Glauber dynamics of the Ising ferromagnet in a field on the honeycomb lattice

Every site of the honeycomb lattice (each site has 3 neighbours) has a spin + or −. A configuration's weight has a factor 5/3 per bond with equal spins and 3 per +. At rate 1 each site is redrawn given the rest. Bound the generator's least nonzero decay rate Δ, for all large periodic systems whose sides are multiples of 6 cells.

All bounds and ranges are rounded outwards (lower limits down, upper ones up). The percentage width comes from the printed bounds.

Dobrushin's bound. A one-site difference between two coupled copies heals at rate 1. It spreads to a neighbour no faster than its influence, the total variation by which it changes that neighbour's law. So Δ ≥ 1 − Σ influence. Throughout, outside neighbours are treated as independent, even if shared or adjacent, which only adds cases. A site's law, as one neighbour (the partner) changes, with one row for each value of its odds:
other neighbours | odds +:− without the partner | P(+) if the partner is +, − | influence
++ | 25:3 | 125/134, 5/6 | 20/201
+− | 3:1 | 5/6, 9/14 | 4/21
−− | 27:25 | 9/14, 81/206 | 180/721
Here 1 − (3·180/721) gives Δ ≥ 181/721.

Pairs. Minus the generator is a sum H of projectors hₓ = 1 − (conditional average over site x), which commute unless adjacent, so H² ≥ H + Σ{h,h′} over bonds. Also {h,h′} ≥ −c(h + h′), with c the two sites' maximal correlation given the rest. The largest distinct values:
their odds without each other | joint weights | c²
27:25, 27:25 | [[729,405], [405,625]] | 291600²/(1134·1030·1134·1030) = 32400/519841
So the largest c equals the largest influence, and this gains nothing on Dobrushin.

The coefficient of h may depend on the other sites, which h leaves alone. An exact check shows {h,h′} + ah + a′h′ ≥ 0 with these a, listed by the site's odds without its partner, for partner +, −:
25:3 → 0.18, 0; 27:25 → 0.41, 0.18; 3:1 → 0.26, 0.06
Over its bonds, a site's a add up to 3·0.18 = 0.54 amid +++; 0 + 2·0.26 = 0.52 amid ++−; 0.41 + 2·0.06 = 0.53 amid +−−; 3·0.18 = 0.54 amid −−−. The largest possible sum is 0.54, so Δ ≥ 0.46.

Clusters. A semidefinite program shares the products in H² among the bonds and the connected sets of k sites, so that each set's Σb{h,h′} + Σah is ≥ 0 for every boundary. Then Δ ≥ 1 − Σa, summed over the sets that contain a site.
k | shapes | boundary cases | Δ ≥ (each a constant) | Δ ≥ (each a depends on the neighbours) | unknowns in the latter | seconds
2 | 1 | 6 | 0.251 | 0.482 | 6 | 0.01
3 | 1 | 18 | 0.301 | 0.545 | 20 | 0.02
4 | 2 | 37 | 0.378 | 0.615 | 36 | 0.1
5 | 2 | 84 | 0.416 | 0.618 | 65 | 2
Without the positive products of non-neighbours, k = 5 gives 0.507.

Upper bound. Δ ≤ ⟨H²⟩/⟨H⟩ for any test function. Take Σεₓuₓ, with u = 1, −1 on +, − and ε of one sign. With dₓ = hₓuₓ, the ratio is 1 + 2Σ_bonds Re(ε*ε′)⟨dd′⟩/Σ_sites |ε|²⟨d²⟩. Each average lies between its extremes over all boundary conditions of a surrounding patch:
patch | ⟨d²⟩ | ⟨dd′⟩ | Δ ≤
6 sites (<0.01 s) | 0.326 to 0.564 | −0.0965 to −0.0374 | 0.802
10 sites (0.01 s) | 0.338 to 0.425 | −0.0699 to −0.0388 | 0.727
14 sites (0.02 s) | 0.34 to 0.376 | −0.0503 to −0.0402 | 0.680
20 sites (0.3 s) | 0.342 to 0.356 | −0.0448 to −0.0406 | 0.658
Per cell, the last is 1 + (−6·0.0406)/(2·0.356). So 0.618 ≤ Δ ≤ 0.658, a width of 6.1% of the upper bound.